Delsarte–Yudin bounds for 35 pure states on ℂP⁴ with the long-range repulsion −√r

N = 35 pure states of a system with 5 levels act as classical particles. Unit vectors x and y have the distance r = √(1 − |⟨x,y⟩|²). The energy E sums −√r over all 595 pairs, and E₀ is its minimum.

Bounds are rounded outwards (lower ones down, upper ones up). Gaps come from the printed bounds.

With t = |⟨x,y⟩|², a pair has f(t) = −(1 − t)^(1/4). The zonal polynomials of ℂP⁴ are P₁ = (5t − 1)/4, P₂ = (21t² − 12t + 1)/10, P₃ = (84t³ − 84t² + 21t − 1)/20, P₄ = (330t⁴ − 480t³ + 216t² − 32t + 1)/35, … By the addition theorem, each structure factor S_k = 1 + (2/35) Σ_pairs P_k(t) is a sum of squares. For h = Σ c_k P_k,
E = 612.5 c₀ − 17.5 h(1) + Σ_pairs (f − h) + 17.5 Σ_(k≥1) c_k S_k,
so E₀ ≥ 612.5 c₀ − 17.5 h(1) if h ≤ f and c₁, c₂, … ≥ 0.

Where should h touch f? The uniform moments are ⟨t^j⟩ = 1/5, 1/15, 1/35, … If S₁ to S_m vanished, a particle's 34 partners would have Σ t^j = 35⟨t^j⟩ − 1 = 6, 4/3, 0, … up to j = m. Rule m, the Gauss or Radau quadrature for these sums, puts w partners at each root t of a polynomial. As f's derivatives are nonnegative, its Hermite interpolant there is an h ≤ f. Each has c_k ≥ 0, and proves E₀ ≥ 17.5 Σ w f. The last column is the rule's own 1 + Σ w P_(m+1)(t), which no real configuration can make negative. All entries are calculated from the unrounded t and w.
m | polynomial | t (w) | f(t) | lower bound | S_(m+1)
1 | 17t − 3 | 3/17 (34) | −0.9526 | −566.810 | −0.58
2 | t(9t − 2) | 0 (7), 2/9 (27) | −1.000, −0.9391 | −566.2269 | 1.2
At m = 3, 21t² + 18t − 4 has a root outside (0, 1). Rule 2 has S₄ = 1.3, S₅ = 0.66, S₆ = 1.2, S₇ = 0.95, S₈ = 0.98, and nothing negative up to k = 14, so by duality those degrees add nothing.

For an explicit h of degree 2, round the nodes to 0, 0.22, 0.22 (doubled where h is tangent). Calculated unrounded and shown to 7 decimals, f's divided differences are
order 0: −1, −0.9397745, −0.9397745
order 1: 0.2737523, 0.3012098
order 2: 0.1248065
h = −1 + 0.2737523t + 0.1248065t(t − 0.22)
= −1 + 0.2462949t + 0.1248065t²
= −0.9424206 + 0.2540903 P₁ + 0.0594317 P₂.
Here f − h = t(t − 0.22)² f⁽³⁾(ξ)/6 ≥ 0, h(1) = −0.6288986 and E₀ ≥ −566.227.

The best of 1000 numerical descents has, numerically, 4 kinds of site (10 + 10 + 10 + 5), with t from 2×10⁻⁵ to 0.290. Its verified energy gives −566.2269 ≤ E₀ ≤ −566.2020. Random positions average −560.000, so the correlation energy (the amount that the upper bound saves) is 6.202. Relative to the correlation energy, the gap is 9.8% at degree 1 and 0.40% at 2.

Of the remaining gap of 0.0249, Σ (f − h) supplies 95.9% (all shares are uncertified, and from unrounded values). Here the trial's pairs are assigned to the relaxed optimum's nearest shell in t:
r | partners, relaxed | partners, trial | share of gap
0.882 | 27.0 | 26.29 | 63.8%
1.000 | 7.00 | 7.71 | 32.1%
The S_k supply 4.1%. Forbidding P_k at degree 2 adds the last column to the relative gap. A 0 means zero within the solvers' tolerance.
k | c_k | relaxed S_k | trial S_k | share of gap | loss
1 | 0.254 | 0 | 1.5×10⁻⁶ | under 0.1% | 464%
2 | 0.0596 | 0 | 0.00098 | 4.1% | 9.4%

No slack term can exceed the gap, so a ground state has every r ≥ 0.55 (by interval bounds on the last f − h; the trial's least is 0.842) and S₁ ≤ 0.0249/(17.5c₁) ≤ 0.0057.